N-representability conditions along a potential curve: starting from 9 electrons in 7 orbitals of GeCl at 1.90 Å

We compare three geometries.
A. GeCl, with its nuclei 1.90 Å apart along z.
B. GeCl, with its nuclei 3.20 Å apart along z.
C. GeCl, with its nuclei 3.75 Å apart along z.

We keep 9 electrons in 7 atom-centred combinations of ROHF/def2-SVP orbitals of the doublet, and freeze the other 40. They are 1 = s(Ge), 2 = px(Cl), 3 = py(Cl), 4 = sp(Ge→Cl), 5 = sp(Cl→Ge), 6 = px(Ge), 7 = py(Ge). At B, 4 = p(Ge→Cl) and 5 = p(Cl→Ge). At C, 4 = p(Ge→Cl) and 5 = p(Cl→Ge).

H = Σ h_pq E_pq + ½ Σ (pq|rs)(E_pq E_rs − δ_qr E_ps), where E_pq = a_p†a_q + b_p†b_q, and a and b annihilate up and down electrons. Our bounds are for this finite model, defined by these rounded integrals, with h_pq = h_qp, (pq|rs) = (qp|rs) = (rs|pq) and all others zero. Repulsion integrals under 5 were replaced by their mean field. All energies are in millihartree. H leaves out the nuclear repulsion and the frozen electrons' energy, which change with the geometry, so only the gaps can be compared between geometries. Each integral is given at A/B/C.
h11 = −2678/−2406/−2296, h22 = −3459/−3037/−2946, h33 = −3471/−3036/−2946, h44 = −2834/−2174/−2011, h55 = −4070/−3152/−2985, h66 = −2450/−2027/−1914, h77 = −2501/−2035/−1922, h14 = −366/−210/−154, h15 = 7/8/−10, h26 = −142/−14/−6, h37 = −108/−14/−6, h45 = −545/−66/−13
(11|11) = 423/421/421, (11|22) = 214/155/135, (11|33) = 215/155/135, (11|44) = 354/366/365, (11|55) = 257/175/149, (11|66) = 353/369/371, (11|77) = 363/369/369, (22|22) = 534/524/524, (22|33) = 475/465/465, (22|44) = 290/181/152, (22|55) = 520/466/460, (22|66) = 234/154/134, (22|77) = 232/155/134, (33|33) = 536/524/524, (33|44) = 292/181/152, (33|55) = 524/466/460, (33|66) = 229/154/134, (33|77) = 240/156/135, (44|44) = 401/368/360, (44|55) = 368/210/170, (44|66) = 330/321/320, (44|77) = 341/322/319, (55|55) = 713/541/518, (55|66) = 271/172/146, (55|77) = 278/173/147, (66|66) = 351/362/364, (66|77) = 318/320/321, (77|77) = 370/362/362
(14|14) = 52/75/76, (16|16) = 74/81/81, (17|17) = 77/80/80, (23|23) = 30/29/29, (24|24) = 8/0/0, (25|25) = 61/32/30, (34|34) = 8/0/0, (35|35) = 64/33/30, (45|45) = 19/5/0, (46|46) = 28/21/21, (47|47) = 31/22/21, (67|67) = 21/21/21
(11|14) = −20/−9/−7, (11|15) = 12/0/0, (11|37) = −5/0/0, (11|45) = 0/−6/−7, (22|14) = 46/31/24, (22|15) = −22/−6/0, (22|26) = 7/0/0, (22|45) = 23/0/0, (33|14) = 46/31/24, (33|15) = −22/−6/0, (33|26) = 7/0/0, (33|45) = 24/0/0, (44|14) = 37/20/13, (44|26) = 13/0/0, (44|37) = 9/0/0, (44|45) = 36/0/0, (55|14) = 61/40/29, (55|15) = −26/−6/0, (55|26) = 20/0/0, (55|37) = 12/0/0, (55|45) = 53/6/0, (66|14) = 16/0/0, (66|45) = 13/0/−5, (77|14) = 19/6/0, (77|26) = 5/0/0, (77|45) = 14/0/0
(13|17) = −5/0/0, (14|15) = −10/−5/0, (14|26) = 8/0/0, (14|37) = 8/0/0, (14|45) = 19/9/5, (16|24) = 12/0/0, (16|25) = 11/0/0, (16|46) = 19/0/0, (17|34) = 12/0/0, (17|35) = 11/0/0, (17|47) = 22/6/0, (24|25) = 10/0/0, (24|46) = 9/0/0, (25|46) = 14/0/0, (25|56) = 7/0/0, (26|45) = 6/0/0, (34|35) = 10/0/0, (34|47) = 10/0/0, (35|47) = 15/0/0, (37|45) = 6/0/0

We want one set of conditions that bounds the energy E of the lowest doublet well at all three geometries. Which are needed where? The variational 2-RDM (two-electron reduced density matrix) lower bound, or bootstrap, is a semidefinite program. Its unknowns are the one- and two-body moments (expectation values), and it minimizes ⟨H⟩ under conditions that the true state meets. The moments that it finds, the minimizer, need not be those of any state. They can be taken real, and averaged over spin rotations and the changes of orbitals' signs that leave H unchanged. For an open shell, averaging over rotations makes the program smaller but the bound weaker. We start with the sum rules ⟨N⟩ = 9, ⟨E_pq N⟩ = 9⟨E_pq⟩ and ⟨S²⟩ = ¾, and with ⟨O†O⟩ ≥ 0 for every O that removes two electrons (the P condition), adds two (Q) or moves one (G). At each step we try further conditions, going on to larger ones, up to a limit, if none gains much. We shortlist them by their results, and from that list keep the cheapest that lowers the largest gap at least two thirds as much as the best.

For orbital 1, say, α1 = a1†a1, β1 = b1†b1, α1′ = 1 − α1, n1 = E11, m1 = 2 − n1, q1 = n1 − 1, S1 is its spin, and z1, s1 and d1 project on zero, single and double occupation. Numbers are computed in floating point unless they are called proved. Proved bounds are rounded outwards. Unproved energies and gains can be off by 1 in their last digit, as we round them so that they add up. Working uses the printed numbers, an expectation value given without working uses the unrounded moments, and a 0 may be a small number rounded.

The upper bounds come from trial states. Their main configurations are given as the number of electrons in each orbital, with their weights rounded down.
At A, the lowest doublet eigenvector is at −17621.071, with 2220210 35.2%, 2221110 32.2%, 2210211 10.7%, 2211111 6.3%, 2222010 4.8%, 2120220 4.0%.
At B, the lowest doublet eigenvector is at −14434.806, with 2220210 47.1%, 2221110 42.5%, 2210211 5.6%, 2222010 0.99%, 2120220 0.93%, 0221112 0.66%.
At C, the lowest doublet eigenvector is at −13828.528, with 2221101 66.4%, 2220201 27.7%, 2120211 3.0%, 0221121 1.0%, 0220221 0.38%, 2222001 0.27%.

Step 1. P, Q and G leave gaps of 4.370, 9.199 and 10.700.

We look at A. We show a few of the moments, rounded, in units of 10⁻⁴. We mostly pick ones that differ a lot from the trial state's, or that a test below depends on.
moment | meaning | trial state | minimizer
z1 | s(Ge) empty | 158 | 196
S1·S6 | spin correlation of s(Ge) and px(Ge) | −6 | 51
S3·S6 | spin correlation of py(Cl) and px(Ge) | −101 | −328
S5·S6 | spin correlation of sp(Cl→Ge) and px(Ge) | −49 | −239
S6·S7 | spin correlation of px(Ge) and py(Ge) | 94 | 325
E41 | an electron from s(Ge) to sp(Ge→Cl) | 167 | 142
E71² | a pair from s(Ge) to py(Ge) | −2105 | −2249
Against the trial state, the minimizer changes the terms of H that move no electrons by −1.56. Among the others, it saves most on moving an electron from s(Ge) to sp(Ge→Cl) (−1.68), then a pair from s(Ge) to py(Ge) (−1.10), then a pair from s(Ge) to sp(Ge→Cl) (−0.75).

To find the numbered tests, we scan thousands of simple inequalities at the minimizer, and pick a few that it breaks, favouring short ones with a large estimated gain.

(1) W = S1·S5 − S1·S6 vanishes unless s(Ge) has an unpaired electron. If only orbital 5 has one too, W ≥ −¾, and if only 6 has, W ≥ −¼. If both have, W is 0 in the quartet and ±½√3 in the doublets. So, rounding down, W ≥ −⅞ s1.
⟨⅞ s1 + S1·S5 − S1·S6⟩ = ⅞(13) + (−10) − 51 ≈ −50, which is impossible. The trial state gives 26.4. Mixing in 50/76.4 ≈ 65% of the trial state would repair it, so alone it can close at most that much of the gap.

We look at B.
moment | meaning | trial state | minimizer
q6 | excess electrons in px(Ge) | 106 | −3566
s6 | px(Ge) singly occupied | 9891 | 6198
z1 | s(Ge) empty | 188 | 384
S1·S6 | spin correlation of s(Ge) and px(Ge) | 3 | 155
E61² | a pair from s(Ge) to px(Ge) | 3 | −1289
Against the trial state, the minimizer changes the terms of H that move no electrons by +0.90. Among the others, it saves most on moving a pair from s(Ge) to px(Ge) (−10.47), then a pair from s(Ge) to p(Ge→Cl) (−4.88).

(2) The spin of px(Ge) can couple to s(Ge) only while that holds one electron, and S1·S6 is −¾ in a singlet and ¼ in a triplet. So S1·S6 ≤ ¼ s1.
⟨¼ s1 − S1·S6⟩ = ¼(32) − 155 = −147, which is impossible. The trial state gives 2.7.

We look at C.
moment | meaning | trial state | minimizer
n6 | electrons in px(Ge) | 622 | 5232
s7 | py(Ge) singly occupied | 9971 | 6035
z1 | s(Ge) empty | 178 | 453
S1·S5 | spin correlation of s(Ge) and p(Cl→Ge) | −14 | −112
E71² | a pair from s(Ge) to py(Ge) | 1 | −1570
Against the trial state, the minimizer changes the terms of H that move no electrons by +9.29. Among the others, it saves most on moving a pair from s(Ge) to py(Ge) (−12.57), then a pair from s(Ge) to p(Ge→Cl) (−4.60), then an electron from p(Ge→Cl) to p(Cl→Ge) (−4.16).

(3) The spin of s(Ge) can't pair fully with px(Cl) and p(Cl→Ge) at once. They have spin j ≤ 1, and its product with a spin ½ is at least −(j + 1)/2. So S1·(S2 + S5) ≥ −s1.
⟨s1 + S1·S2 + S1·S5⟩ = 49 + (−9) + (−112) = −72, which is impossible. The trial state gives 17. So alone it can close at most 72/89 ≈ 81% of the gap.

(4) An odd number of electrons in py(Ge) leaves a net spin. With Y = q7 and T = 2 S1 − S7, Y + 2Tz is odd, so its square is at least 1, and averaging over rotations gives 3Y² + 4T² ≥ 3.
⟨Y²⟩ = ⟨1 − s7⟩ = 10000 − 6035 = 3965
⟨T²⟩ = ⟨3 s1 + ¾ s7 − 4 S1·S7⟩ = 3(49) + ¾(6035) − 4(183) ≈ 3941
⟨3Y² + 4T² − 3⟩ = 3(3965) + 4(3941) − 30000 = −2341, which is impossible. The trial state gives 290.

Erdahl's T1 condition is ⟨O†O + OO†⟩ ≥ 0 for any sum O of products of three annihilators. The three-body terms cancel. T2 is like T1, but for products of a creator followed by two annihilators. Braces limit O to some orbitals. Doublet or quartet limits O to that spin. We can ask that a few orbitals have a positive reduced density matrix, with only the electron numbers and spins that the other orbitals can complete. Its higher moments are new unknowns, shared with any other condition on those orbitals.
A condition's cost is its number of Lagrange multipliers: one for an equation or inequality, and r(r + 1)/2 for each spin block with r rows, which makes 3724 for P, Q and G. Its gain is the rise in the bound when we add it and solve again.
To search for good orbitals for a type of condition, we estimate the gains of many choices at one geometry, solve with up to three of the most promising, and list the best at that geometry. Other candidates may just take the orbitals of a numbered test. In all we solve with 18 conditions, and list 11.
condition | cost | gain at A | gain at B | gain at C | largest gap
(1) alone | 1 | 0.179 | 1.183 | 1.056 | 9.644
(2) alone | 1 | 0.172 | 1.279 | 1.058 | 9.642
(3) alone | 1 | 0.000 | 0.144 | 0.209 | 10.491
(4) alone | 1 | 0.000 | 0.496 | 1.075 | 9.625
(4) for every choice of orbitals | 42 | 0.135 | 1.848 | 2.078 | 8.622
density matrix of {1,5,6} | 104 | 0.770 | 1.735 | 1.791 | 8.909
T1 on {1,4,5,6} | 220 | 0.301 | 1.375 | 2.528 | 8.172
quartet T2 on {1,4,5,6} | 300 | 0.560 | 0.885 | 1.456 | 9.244
density matrices of {1,4,5}, {1,5,7} and {1,6,7} | 312 | 1.052 | 4.572 | 6.298 | 4.627
T2 on {1,4,6} | 423 | 0.813 | 1.449 | 1.445 | 9.255
T2 on {1,6,7} | 423 | 0.163 | 2.214 | 3.165 | 7.535
We keep the density matrices of {1,4,5}, {1,5,7} and {1,6,7}, and the gaps become 3.318, 4.627 and 4.402.

Step 2. The largest gap is at B.
moment | meaning | trial state | minimizer
q6 | excess electrons in px(Ge) | 106 | −4028
s4 | p(Ge→Cl) singly occupied | 4389 | 4298
s6 | px(Ge) singly occupied | 9891 | 5781
S4·S7 | spin correlation of p(Ge→Cl) and py(Ge) | 4 | 408
E61² | a pair from s(Ge) to px(Ge) | 3 | −1156

(5) W = 5 S4·S5 − 3 S4·S6 vanishes unless p(Ge→Cl) has an unpaired electron. If only orbital 5 has one too, W ≥ −15/4, and if only 6 has, W ≥ −¾. If both have, W is ½ in the quartet and −4 or 3 in the doublets. So W ≥ −4 s4.
⟨4 s4 + 5 S4·S5 − 3 S4·S6⟩ = 4(4298) + 5(−3207) − 3(553) = −502, which is impossible. The trial state gives 123. So alone it can close at most 502/625 ≈ 80% of the gap.

(6) This tests the spins and occupations of p(Ge→Cl), p(Cl→Ge) and px(Ge) with the T2 operators u = b4†a4a5, v = b6†a5a6 and w = b7†a5a7, writing (u,v) for ⟨u†v + vu†⟩.
(u,u) = ⟨α4β4′α5 + α4′β4α5′⟩ = ⟨½ s4 + ⅔ S4·S5⟩ = ½(4298) + ⅔(−3207) = 11
(v,v) = ⟨α5α6β6′ + α5′α6′β6⟩ = ⟨½ s6 + ⅔ S5·S6⟩ = ½(5781) + ⅔(−584) ≈ 2501
(w,w) = ⟨α5α7β7′ + α5′α7′β7⟩ = ⟨½ n7 − d7 + ⅔ S5·S7⟩ = ½(5219) − 95 + ⅔(−550) ≈ 2148
(u,v) = ⟨a4†b6†b4a6⟩ = ⟨−⅔ S4·S6⟩ = −⅔(553) ≈ −369
(u,w) = ⟨a4†b7†b4a7⟩ = ⟨−⅔ S4·S7⟩ = −⅔(408) = −272
(v,w) = ⟨−a6†b7†b6a7⟩ = ⟨⅔ S6·S7⟩ = ⅔(221) ≈ 147
For O = 8u + v + w, (O,O) = 64(11) + 2501 + 2148 + 16(−369) + 16(−272) + 2(147) = −4609, which is impossible. The trial state gives 3798.

Three sets in braces give the orbitals for each of O's three factors.
We solve with 17 conditions, and list 10.
condition | cost | gain at A | gain at B | gain at C | largest gap
(5) alone | 1 | 0.000 | 0.064 | 0.000 | 4.563
(6) with any coefficients | 6 | 0.000 | 0.181 | 0.334 | 4.446
density matrix of {4,5,6} | 104 | 0.012 | 0.574 | 0.191 | 4.211
doublet T1 on {1,4}{1,5}{6,7} | 105 | 0.000 | 0.609 | 1.089 | 4.018
T1 on {1,4}{1,5}{6,7} | 126 | 0.004 | 0.609 | 1.096 | 4.018
T2 on {4,6,7}†{5}{4,6,7} | 216 | 0.000 | 0.181 | 0.370 | 4.446
T1 on {1,4,5,7} | 220 | 0.217 | 0.427 | 0.513 | 4.200
density matrices of {1,4,7}, {4,5,6} and {4,5,7} | 312 | 0.126 | 1.361 | 1.921 | 3.266
T2 on {4,5,7} | 423 | 0.000 | 0.181 | 0.706 | 4.446
quartet T2 on {1,4,7}†{1,4,5,7}{3,4,5,7} | 465 | 0.235 | 0.163 | 0.257 | 4.464
We keep the density matrices of {1,4,7}, {4,5,6} and {4,5,7}, and the gaps become 3.192, 3.266 and 2.481.

Step 3. The largest gap is at B.
moment | meaning | trial state | minimizer
q6 | excess electrons in px(Ge) | 106 | −4302
s6 | px(Ge) singly occupied | 9891 | 5523
m1q6 | holes in s(Ge) times excess electrons in px(Ge) | 6 | 164
E62 | an electron from px(Cl) to px(Ge) | 914 | 2103
E61² | a pair from s(Ge) to px(Ge) | 3 | −1179

(7) This tests the amplitude for moving an electron from px(Cl) to px(Ge) with the T1 operators u = a1a6b6, v = a1a2b6 and w = a1b2a6.
(u,u) = ⟨α1α6β6 + α1′α6′β6′⟩ = ⟨½ + ½ q6 − ½ s6 − ½ m1q6⟩ = 5
(v,v) = ⟨α1α2β6 + α1′α2′β6′⟩ = ⟨½ − ¼ m1 − ¼ m2 + ½ q6 + ¼ m1m2 − ¼ m1q6 − ¼ m2q6 + ⅓ S1·S2 − ⅓ S1·S6 − ⅓ S2·S6⟩ = 2671
(w,w) = ⟨α1β2α6 + α1′β2′α6′⟩ = ⟨½ − ¼ m1 − ¼ m2 + ½ q6 + ¼ m1m2 − ¼ m1q6 − ¼ m2q6 − ⅓ S1·S2 + ⅓ S1·S6 − ⅓ S2·S6⟩ = 2687
(u,v) = ⟨−a6†a2α1′ + a6†a2β6⟩ = ⟨½ E62n6 − ⅙ E62m1 − ⅙ E61E12⟩ = 243
(u,w) = ⟨b6†b2α1′ − b6†b2α6⟩ = ⟨−½ E62n6 + ⅓ E62m1 − ⅙ E61E12⟩ = −245
(v,w) = ⟨−a2†b6†b2a6⟩ = ⟨⅔ S2·S6⟩ = −208
For O = 17u − v + w, (O,O) = 289(5) + 2671 + 2687 − 34(243) + 34(−245) − 2(−208) = −9373, which is impossible. The trial state gives 9693. So alone it can close at most 9373/19066 ≈ 49% of the gap.

We solve with 25 conditions, and list 12. From a long list like this one we also drop some at random, but never the best of all at that geometry.
condition | cost | gain at A | gain at B | gain at C | largest gap
(7) alone | 1 | 0.000 | 0.037 | 0.017 | 3.229
T1 on {1,4}{2,6}{6,7} | 126 | 0.000 | 0.145 | 0.079 | 3.192
T1 on {1,2,4,6} | 220 | 0.000 | 0.096 | 0.109 | 3.192
density matrices of {1,3,7}, {1,4,6} and {1,5,6} | 312 | 0.886 | 0.403 | 0.315 | 2.863
density matrices of {1,3,5}, {1,4,6} and {1,5,6} | 312 | 0.595 | 0.347 | 0.262 | 2.919
T2 on {1,4}†{3,7}{1,4,5} | 378 | 0.033 | 0.080 | 0.003 | 3.186
density matrices of {1,3,5}, {1,3,7}, {1,4,6} and {1,5,6} | 416 | 0.886 | 0.404 | 0.315 | 2.862
T2 on {1,4,6} | 423 | 0.430 | 0.066 | 0.000 | 3.200
T2 on {1,5,6} | 423 | 0.353 | 0.012 | 0.001 | 3.254
density matrices of {1,4,5,7} and {1,4,6,7} | 1694 | 1.213 | 1.682 | 1.268 | 1.979
T1 on {1,5,7}{4,6,7}{2,3,4,5,6,7} | 2629 | 0.186 | 0.559 | 0.405 | 3.006
T1 on {1,2,4,5,6,7} | 2695 | 0.340 | 0.438 | 0.364 | 2.852
We keep the density matrices of {1,4,5,7} and {1,4,6,7}, and the gaps become 1.979, 1.584 and 1.213.

Step 4. The largest gap is at A.
moment | meaning | trial state | minimizer
q6 | excess electrons in px(Ge) | 776 | 663
m3n7 | holes in py(Cl) times electrons in py(Ge) | 2028 | 2144
S3·S6 | spin correlation of py(Cl) and px(Ge) | −101 | −360
S6·S7 | spin correlation of px(Ge) and py(Ge) | 94 | 351
E62 | an electron from px(Cl) to px(Ge) | 2624 | 2656

(8) X = m2 − q6, or 3 less the electrons in px(Cl) and px(Ge), takes integer values, so X² ≥ X.
⟨X⟩ = ⟨m2 − q6⟩ = 806 − 663 = 143
⟨X²⟩ = ⟨1 + m2 + 2 z2 − s6 − 2 m2q6⟩ = 10000 + 806 + 2(4) − 9196 − 2(762) = 94
⟨½X(X − 1)⟩ = ½(94) − ½(143) = −24.5, which is impossible. The trial state gives 2.1.

(9) This tests the amplitude for moving two electrons from s(Ge) to py(Cl) and py(Ge) with the T2 operators u = b1†a3a7, v = b3†a1a3 and w = b7†a5a7.
(u,u) = ⟨β1′α3α7 + β1α3′α7′⟩ = ⟨½ m3 − ¼ m1m3 + ¼ m1n7 − ¼ m3n7 + ⅓ S1·S3 + ⅓ S1·S7 + ⅓ S3·S7⟩ = ½(2017) − ¼(61) + ¼(616) − ¼(2144) + ⅓(−18) + ⅓(−6) + ⅓(−1416) ≈ 131
(v,v) = ⟨α1α3β3′ + α1′α3′β3⟩ = ⟨½ m3 − z3 + ⅔ S1·S3⟩ = ½(2017) − 35 + ⅔(−18) = 961.5
(w,w) = ⟨α5α7β7′ + α5′α7′β7⟩ = ⟨½ n7 − d7 + ⅔ S5·S7⟩ = ½(2460) − 183 + ⅔(−27) = 1029
(u,v) = ⟨a7†b3†b1a1⟩ = ⟨½ E31E71⟩ = ½(737) = 368.5
(u,w) = ⟨−a3†b7†b1a5⟩ = ⟨−⅙ E31E75 − ⅓ E71E35⟩ = −⅙(−80) − ⅓(−106) ≈ 49
(v,w) = 0
For O = 19u − 7v − w, (O,O) = 361(131) + 49(961.5) + 1029 − 266(368.5) − 38(49) + 14(0) = −4449.5, which is impossible. The trial state gives 2988.

We solve with 21 conditions, and list 12.
condition | cost | gain at A | gain at B | gain at C | largest gap
(8) alone | 1 | 0.023 | 0.000 | 0.001 | 1.956
density matrix of {2,6} | 15 | 0.023 | 0.000 | 0.001 | 1.956
density matrices of {1,2,6}, {1,3,5}, {1,3,7} and {3,6,7} | 416 | 0.445 | 0.336 | 0.240 | 1.534
quartet T2 on {1,3,4,7}†{1,4,5,7}{3,4,5,7} | 820 | 0.146 | 0.006 | 0.000 | 1.833
density matrix of {3,4,6,7} | 847 | 0.579 | 0.251 | 0.205 | 1.400
density matrix of {1,3,5,7} | 847 | 0.315 | 0.170 | 0.140 | 1.664
T1 on {1,4,5}{2,3,6,7}{2,3,6,7} | 1347 | 0.238 | 0.206 | 0.143 | 1.741
doublet T1 on {1,4,5}{4,5,6,7}{1,3,5,6,7} | 1711 | 0.245 | 0.021 | 0.027 | 1.734
T2 on {1,3,5,7} | 2380 | 0.075 | 0.000 | 0.000 | 1.904
T1 on {1,2,3,4,6,7} | 2695 | 0.199 | 0.231 | 0.211 | 1.780
quartet T2 on {1,2,3,5,6}†{1,3,4,5,6,7}{2,3,4,5,6,7} | 5565 | 0.367 | 0.054 | 0.000 | 1.612
all of T1 | 6958 | 0.515 | 0.297 | 0.273 | 1.464
We keep the density matrices of {1,2,6}, {1,3,5}, {1,3,7} and {3,6,7}, and the gaps become 1.534, 1.248 and 0.973.

In one more step we find no promising test that differs much from the earlier ones. We solve with 10 conditions, but the one that we would keep lowers the largest gap by only 13%. We stop without it.

T2′ extends T2 by letting each of its two squares add its own single annihilators, on any of the same orbitals, to O.
The non-parallelity error, the largest gap less the smallest, has gone from 6.330 to 0.561. For comparison, P, Q and G would leave 2.382, 6.035 and 6.551 with all of T1 at a cost of 6958, or 0.204, 0.754 and 0.693 with all of T2′ at a cost of 74781.

For the member of the multiplet with Sz = S, which S₊ annihilates, instead of the average over rotations, P, Q and G alone would cost 10675 and leave an energy gap of 1.953 at A, 4.085 at B and 4.090 at C.

For the conditions that we kept, the Lagrange multipliers write H as a constant plus terms with nonnegative expectation values (a sum-of-squares certificate, too long to print). Rounding them and the trial states, checking in exact arithmetic and rounding the result outwards proves −17622.605 ≤ E(A) ≤ −17621.070, −14436.055 ≤ E(B) ≤ −14434.806 and −13829.502 ≤ E(C) ≤ −13828.528.
Evaluating the certificate in the trial state shows where the remaining gap at A is, rounded so as to add up: 0.076 in P, 0.429 in Q, 0.567 in G, 0.003 in the density matrices of {1,4,5}, {1,5,7} and {1,6,7}, 0.059 in the density matrices of {1,4,7}, {4,5,6} and {4,5,7}, 0.278 in the density matrices of {1,4,5,7} and {1,4,6,7} and 0.122 in the density matrices of {1,2,6}, {1,3,5}, {1,3,7} and {3,6,7}.